Adsorbed layer on the square lattice, with a hard core, V₅, V₆, V₇ and V₈

The infinite square lattice consists of the integer points (x, y), with metric R² = x² + y². Each site has an occupation n = 0 or 1, and H = Σ V nᵢnⱼ, counting each pair once, with couplings labelled by symmetry class. No two particles may form a pair of class 1, 2, 3 or 4. The particles model adatoms on the hollow sites of an fcc(100) face, ignoring any lower symmetry of the substrate.

class | R² | example | pairs per site
1 | 1 | (0,0) to (1,0) | 2
2 | 2 | (0,0) to (1,1) | 2
3 | 4 | (0,0) to (2,0) | 2
4 | 5 | (0,0) to (2,1) | 4
5 | 8 | (0,0) to (2,2) | 2
6 | 9 | (0,0) to (3,0) | 2
7 | 10 | (0,0) to (3,1) | 4
8 | 13 | (0,0) to (3,2) | 4

Bound the least energy per site E₀ at each coverage θ from 0 to close packing, for (V₅, V₆, V₇, V₈) = (3, −1, 3, −1), (3, −1, −2, 1), (4, 1, 2, −2), (5, 1, 5, −1), (20, 17, 19, −10), (8, 6, 5, −2), (3, 2, 1, 1), (4, 1, 4, 1) and (10, 3, 5, 6).

With spatial averages θ = ⟨n⟩ and P = ⟨nᵢnⱼ⟩, the energy per site is E = 2V₅P₅ + 2V₆P₆ + 4V₇P₇ + 4V₈P₈. An inequality that holds in every state of a small cluster can be averaged over all the cluster's symmetry images. That makes it a linear constraint on these moments in any configuration, periodic or not. Below, a, b, c, … are the values on a cluster's sites, in order, and brackets give the classes of their pairs. Coexisting domains of two structures attain the chord between their points (θ, E). Kanamori's method proves a chord to be E₀ by writing E minus the chord as a sum of nonnegative terms.

For (3, −1, 3, −1), E = 6P₅ − 2P₆ + 12P₇ − 4P₈. A search of periodic cells suggests these structures, with moments (θ, P₅, P₆, P₇, P₈):
I: the empty lattice; (0, 0, 0, 0, 0); E = 0
II: particles only at (0,0), with periods (3,0), (0,3) (9-site 3×3 cell); (1/9, 0, 1/9, 0, 0); E = −2/9
III: particles only at (0,0), with periods (2,2), (2,−2) (8-site 2√2×2√2 cell); (1/8, 1/8, 0, 0, 0); E = 3/4

On the 4-site cluster a (0,0), b (2,0), c (3,1), d (0,3) [ab, bc excluded; ad in class 6; ac in 7; bd, cd in 8], the integer N = a+b+c−d has ⟨N⟩ = 2θ and ⟨N²⟩ = 4θ − 2P₆ + 2P₇ − 4P₈, so N(N−1) ≥ 0 gives L₁ = θ − P₆ + P₇ − 2P₈ ≥ 0.
Chord I–II is exact, as E + 2θ = 2L₁ + 6P₅ + 10P₇ ≥ 0.
On the 4-site cluster a (0,0), b (3,0), c (0,1), d (1,2) [ac, ad, cd excluded; bd in 5; ab in 6; bc in 7], N = a−b+c+d has ⟨N⟩ = 2θ and ⟨N²⟩ = 4θ − 2P₅ − 2P₆ − 2P₇, so N(N−1) ≥ 0 gives L₂ = θ − P₅ − P₆ − P₇ ≥ 0.
On a (0,0), b (2,0), c (0,1), d (2,3) [ab, ac, bc excluded; cd in 5; bd in 6; ad in 8], N = a+b+c−d has ⟨N⟩ = 2θ and ⟨N²⟩ = 4θ − 2P₅ − 2P₆ − 2P₈, so N(N−1) ≥ 0 gives L₃ = θ − P₅ − P₆ − P₈ ≥ 0.
On a (0,0), b (1,0), c (2,0), d (−1,1), e (0,1), f (1,1), g (2,1), k (0,2), l (1,2), m (2,2) [ab, ac, ad, ae, af, ag, ak, al, bc, bd, be, bf, bg, bk, bl, bm, ce, cf, cg, cl, cm, de, df, dk, dl, ef, eg, ek, el, em, fg, fk, fl, fm, gk, gl, gm, kl, km, lm excluded; am, ck in 5; dg in 6; cd, dm in 7], N = a+b+c+d+e+f+g+k+l+m has ⟨N⟩ = 10θ and ⟨N²⟩ = 10θ + 4P₅ + 2P₆ + 4P₇, so (N−1)(N−2) ≥ 0 gives L₄ = 1 − 10θ + 2P₅ + P₆ + 2P₇ ≥ 0.
Chord II–III is exact, as E − (70θ − 8) = 6L₂ + 4L₃ + 8L₄ + 2P₇ ≥ 0.
Also 1/8 − θ = (1/4)L₂ + (1/8)L₄ + (1/8)P₆, so III is close-packed.

So at chemical potential μ the ground state has θ = 1/9 for −2 < μ < 70. A linear program at fixed θ also bounds E₀, starting from the range that the one-site moment leaves each term alone (Fréchet's inequalities). The table gives its bound at the θ of II and III as larger clusters are admitted, and the worst gap there, relative to |E| = 3/4 of III.

θ | 1/9 | 1/8 | gap
each term alone (Fréchet) | −2/3 | −3/4 | 200%
plus L on ≤ 4 sites | −2/9 | −1/4 | 133%
plus L on ≤ 10 sites | −2/9 | 3/4 | 0

For (3, −1, −2, 1), E = 6P₅ − 2P₆ − 8P₇ + 4P₈. The candidates are:
I: θ = 0, E = 0
IV: particles only where 3x − y ≡ 0 mod 10 (10-site √10×√10 cell); (1/10, 0, 0, 1/20, 0); E = −2/5
V: particles only where 3x − y ≡ 0 mod 8 (8-site cell); (1/8, 1/16, 0, 1/16, 0); E = −1/8

On a (0,−1), b (0,0), c (3,0), d (0,1) [ab, ad, bd excluded; bc in 6; ac, cd in 7], N = a+b−c+d has ⟨N⟩ = 2θ and ⟨N²⟩ = 4θ − 2P₆ − 4P₇, so N(N−1) ≥ 0 gives L₅ = θ − P₆ − 2P₇ ≥ 0.
Chord I–IV is exact, as E + 4θ = 4L₅ + 6P₅ + 2P₆ + 4P₈ ≥ 0.
On a (0,−1), b (−1,0), c (0,0), d (1,0), e (2,0), f (0,1), g (1,1), k (2,1), l (0,2), m (1,2), o (2,2) [45 pairs excluded; ak, bm, co, el in 5; al, be in 6; am, bk in 7; ao, bo in 8], N = a+b+c+d+e+f+g+k+l+m+o has ⟨N⟩ = 11θ and ⟨N²⟩ = 11θ + 8P₅ + 4P₆ + 4P₇ + 4P₈, so (N−1)(N−2) ≥ 0 gives L₆ = 1 − 11θ + 4P₅ + 2P₆ + 2P₇ + 2P₈ ≥ 0.
Chord IV–V is exact, as E − (11θ − 3/2) = (11/2)L₅ + (3/2)L₆ + (1/2)P₆ + P₈ ≥ 0.
So θ = 1/10 for −4 < μ < 11. At θ = 1/10 the linear program's bound, with Fréchet's inequalities always kept, drops from −2/5 to −4/5 without L₅. No other single L matters there.

For (4, 1, 2, −2), E = 8P₅ + 2P₆ + 8P₇ − 8P₈. The candidates are:
I: θ = 0, E = 0
VI: particles only where 3x + 2y ≡ 0 mod 12 (12-site cell); (1/12, 0, 0, 0, 1/24); E = −1/3
VII: particles only where 3x − y ≡ 0 mod 9 (9-site cell); (1/9, 0, 1/18, 1/36, 1/36); E = 1/9
V: θ = 1/8, E = 1

Chord I–VI is exact, as E + 4θ = 4L₁ + 8P₅ + 6P₆ + 4P₇ ≥ 0.
On a (0,0), b (1,0), c (2,0), d (−1,1), e (0,1), f (2,3) [ab, ac, ad, ae, bc, bd, be, ce, de excluded; ef in 5; cf in 6; bf, cd in 7; af, df in 8], L₇ = ⟨cd(1−f) + f(1−a)(1−b)(1−c)(1−d)(1−e)⟩ = θ − P₅ − P₆ − 2P₈ ≥ 0.
On a (0,−1), b (1,−1), c (−1,0), d (0,0), e (1,0), f (2,0), g (−1,1), k (0,1), l (1,1), m (2,1), o (0,2), p (1,2) [54 pairs excluded; am, bg, cp, fo in 5; ao, bp, cf, gm in 6; ap, bo, cm, fg in 7], N = a+b+c+d+e+f+g+k+l+m+o+p has ⟨N⟩ = 12θ and ⟨N²⟩ = 12θ + 8P₅ + 8P₆ + 8P₇, so (N−1)(N−2) ≥ 0 gives L₈ = 1 − 12θ + 4P₅ + 4P₆ + 4P₇ ≥ 0.
On a (0,−1), b (1,−1), c (−1,0), d (0,0), e (1,0), f (2,0), g (−1,1), k (0,1), l (1,1), m (2,1), o (0,2), p (1,2), r (2,2) [61 pairs excluded; am, bg, cp, dr, fo in 5; ao, bp, cf, gm in 6; ap, bo, br, cm, fg, gr in 7; ar, cr in 8], N = a+b+c+d+e+f+g+k+l+m+o+p+r has ⟨N⟩ = 13θ and ⟨N²⟩ = 13θ + 10P₅ + 8P₆ + 12P₇ + 4P₈, so (N−1)(N−2) ≥ 0 gives L₉ = 1 − 13θ + 5P₅ + 4P₆ + 6P₇ + 2P₈ ≥ 0.
Chord VI–VII is exact, as E − (16θ − 5/3) = (14/3)L₇ + L₈ + (2/3)L₉ + (16/3)P₅ ≥ 0.
On a (0,0), b (1,0), c (2,0), d (0,1), e (2,3) [ab, ac, ad, bc, bd, cd excluded; de in 5; ce in 6; be in 7; ae in 8], L₁₀ = ⟨e(1−a)(1−b)(1−c)(1−d)⟩ = θ − P₅ − P₆ − P₇ − P₈ ≥ 0.
Chord VII–V is exact, as E − (64θ − 7) = 6L₄ + L₈ + 8L₁₀ ≥ 0.
So θ = 1/12 for −4 < μ < 16 and θ = 1/9 for 16 < μ < 64. At θ = 1/8 the linear program's bound drops from 1 to 13/16 without L₄ and 3/4 without L₁₀. No other single L matters there.

For (5, 1, 5, −1), E = 10P₅ + 2P₆ + 20P₇ − 4P₈. The candidates are:
I: θ = 0, E = 0
VI: θ = 1/12, E = −1/6
II: θ = 1/9, E = 2/9
III: θ = 1/8, E = 5/4

Chord I–VI is exact, as E + 2θ = 2L₁ + 10P₅ + 4P₆ + 18P₇ ≥ 0.
Chord VI–II is exact, as E − (14θ − 4/3) = (10/3)L₁ + (4/3)L₉ + (10/3)P₅ + (26/3)P₇ ≥ 0.
Chord II–III is exact, as E − (74θ − 8) = 8L₄ + 6L₇ + 4P₇ + 8P₈ ≥ 0.
So θ = 1/12 for −2 < μ < 14 and θ = 1/9 for 14 < μ < 74.

For (20, 17, 19, −10), E = 40P₅ + 34P₆ + 76P₇ − 40P₈. The candidates are:
I: θ = 0, E = 0
VI: θ = 1/12, E = −5/3
III: θ = 1/8, E = 5

Chord I–VI is exact, as E + 20θ = 20L₁ + 40P₅ + 54P₆ + 56P₇ ≥ 0.
Chord VI–III is exact, as E − (160θ − 15) = 26L₇ + 9L₈ + 6L₉ + 4P₇ ≥ 0.
So θ = 1/12 for −20 < μ < 160.

For (8, 6, 5, −2), E = 16P₅ + 12P₆ + 20P₇ − 8P₈. The candidates are:
I: θ = 0, E = 0
VI: θ = 1/12, E = −1/3
VII: θ = 1/9, E = 1
III: θ = 1/8, E = 2

Chord I–VI is exact, as E + 4θ = 4L₁ + 16P₅ + 16P₆ + 16P₇ ≥ 0.
Chord VI–VII is exact, as E − (48θ − 13/3) = (16/3)L₇ + 3L₈ + (4/3)L₉ + (8/3)P₅ ≥ 0.
Chord VII–III is exact, as E − (72θ − 7) = 4L₄ + 4L₇ + 3L₈ ≥ 0.
So θ = 1/12 for −4 < μ < 48 and θ = 1/9 for 48 < μ < 72.

For (3, 2, 1, 1), E = 6P₅ + 4P₆ + 4P₇ + 4P₈. The candidates are:
I: θ = 0, E = 0
VIII: particles only where 4x − y ≡ 0 mod 15 (15-site cell); (1/15, 0, 0, 0, 0); E = 0
IX: particles only where 3x − y ≡ 0 mod 12 (12-site cell); (1/12, 0, 0, 1/48, 0); E = 1/12
IV: θ = 1/10, E = 1/5
V: θ = 1/8, E = 5/8

Chord I–VIII is exact, as E = 6P₅ + 4P₆ + 4P₇ + 4P₈ ≥ 0.
On a (0,−1), b (1,−1), c (2,−1), d (−1,0), e (0,0), f (1,0), g (2,0), k (3,0), l (−1,1), m (0,1), o (1,1), p (2,1), r (−1,2), s (0,2), t (1,2), u (2,2), v (0,3), add these lines, whose means follow the arrows:
  −2(a + b + c + d + e + f + g + l + m + o + p + r + s + t + u) → −30θ
  2(ap + bl + cm + dt + eu + fr + gs) → 14P₅
  2(as + bt + cu + dg + lp + ru) + ek + ev → 14P₆
  2(ak + ar + at + bs + bu + cd + ct + dp + dv + gl + lu + pr) → 24P₇
  2(au + br + cl + cs + du + gr) → 12P₈
  2cr − 2kv → 0, in a further class 11, with R² = 18
Over 84 allowed states the least sum is −2, so L₁₁ = 1 − 15θ + 7P₅ + 7P₆ + 12P₇ + 6P₈ ≥ 0.
Chord VIII–IX is exact, as E − (5θ − 1/3) = (1/3)L₁₁ + (11/3)P₅ + (5/3)P₆ + 2P₈ ≥ 0.
On a (0,−1), b (1,−1), c (2,−1), d (−1,0), e (0,0), f (1,0), g (2,0), k (−1,1), l (0,1), m (1,1), o (2,1), p (0,2), r (1,2), s (2,2) [68 pairs excluded; ao, bk, cl, dr, es, gp in 5; ap, br, cs, dg, ko in 6; ar, bp, bs, cd, cr, do, gk, ks in 7; as, ck, cp, ds in 8], N = a+b+c+d+e+f+g+k+l+m+o+p+r+s has ⟨N⟩ = 14θ and ⟨N²⟩ = 14θ + 12P₅ + 10P₆ + 16P₇ + 8P₈, so (N−1)(N−2) ≥ 0 gives L₁₂ = 1 − 14θ + 6P₅ + 5P₆ + 8P₇ + 4P₈ ≥ 0.
Chord IX–IV is exact, as E − (7θ − 1/2) = (1/2)L₁₂ + 3P₅ + (3/2)P₆ + 2P₈ ≥ 0.
Chord IV–V is exact, as E − (17θ − 3/2) = L₆ + (1/2)L₈ + 2P₈ ≥ 0.
So θ = 1/15 for 0 < μ < 5, θ = 1/12 for 5 < μ < 7 and θ = 1/10 for 7 < μ < 17.

For (4, 1, 4, 1), E = 8P₅ + 2P₆ + 16P₇ + 4P₈. The candidates are:
I: θ = 0, E = 0
VIII: θ = 1/15, E = 0
II: θ = 1/9, E = 2/9
III: θ = 1/8, E = 1

Chord I–VIII is exact, as E = 8P₅ + 2P₆ + 16P₇ + 4P₈ ≥ 0.
On a (0,−1), b (1,−1), c (2,−1), d (−1,0), e (0,0), f (1,0), g (2,0), k (3,0), l (−1,1), m (0,1), o (1,1), p (2,1), r (3,1), s (−1,2), t (0,2), u (1,2), v (2,2), w (3,2), add:
  −(l + r) − 2(a + b + c + d + e + f + g + k + m + o + p + t + u + v) → −30θ
  2(ap + cm + du + ev + gt + ku) + bl + br + fs + fw → 16P₅
  2(at + bu + cv + dg + ek) + lp + mr → 12P₆
  2(ak + as + au + bt + bv + cd + cu + cw + dp + km) + er + gl + lv + rt → 24P₇
  2(av + ct + dv + kt) + ar + bs + bw + cl → 12P₈
  2dk − 2sw → 0, in a further class 9, with R² = 16
  dr + kl − (lw + rs) → 0, in a further class 10, with R² = 17
Over 103 allowed states the least sum is −2, so L₁₃ = 1 − 15θ + 8P₅ + 6P₆ + 12P₇ + 6P₈ ≥ 0.
Chord VIII–II is exact, as E − (5θ − 1/3) = (1/3)L₁₃ + (16/3)P₅ + 12P₇ + 2P₈ ≥ 0.
Chord II–III is exact, as E − (56θ − 6) = 4L₂ + 6L₄ + 8P₇ + 4P₈ ≥ 0.
So θ = 1/15 for 0 < μ < 5 and θ = 1/9 for 5 < μ < 56.

For (10, 3, 5, 6), E = 20P₅ + 6P₆ + 20P₇ + 24P₈. The candidates are:
I: θ = 0, E = 0
VIII: θ = 1/15, E = 0
II: θ = 1/9, E = 2/3
V: θ = 1/8, E = 5/2

Chord I–VIII is exact, as E = 20P₅ + 6P₆ + 20P₇ + 24P₈ ≥ 0.
Chord VIII–II is exact, as E − (15θ − 1) = L₁₃ + 12P₅ + 8P₇ + 18P₈ ≥ 0.
Chord II–V is exact, as E − (132θ − 14) = 8L₂ + 14L₄ + 24P₈ ≥ 0.
So θ = 1/15 for 0 < μ < 15 and θ = 1/9 for 15 < μ < 132. At θ = 1/8 the linear program's bound drops from 5/2 to 33/16 without L₄. No other single L matters there.

The searches whose results were kept took 0.9 s, with candidate clusters and inequalities already listed.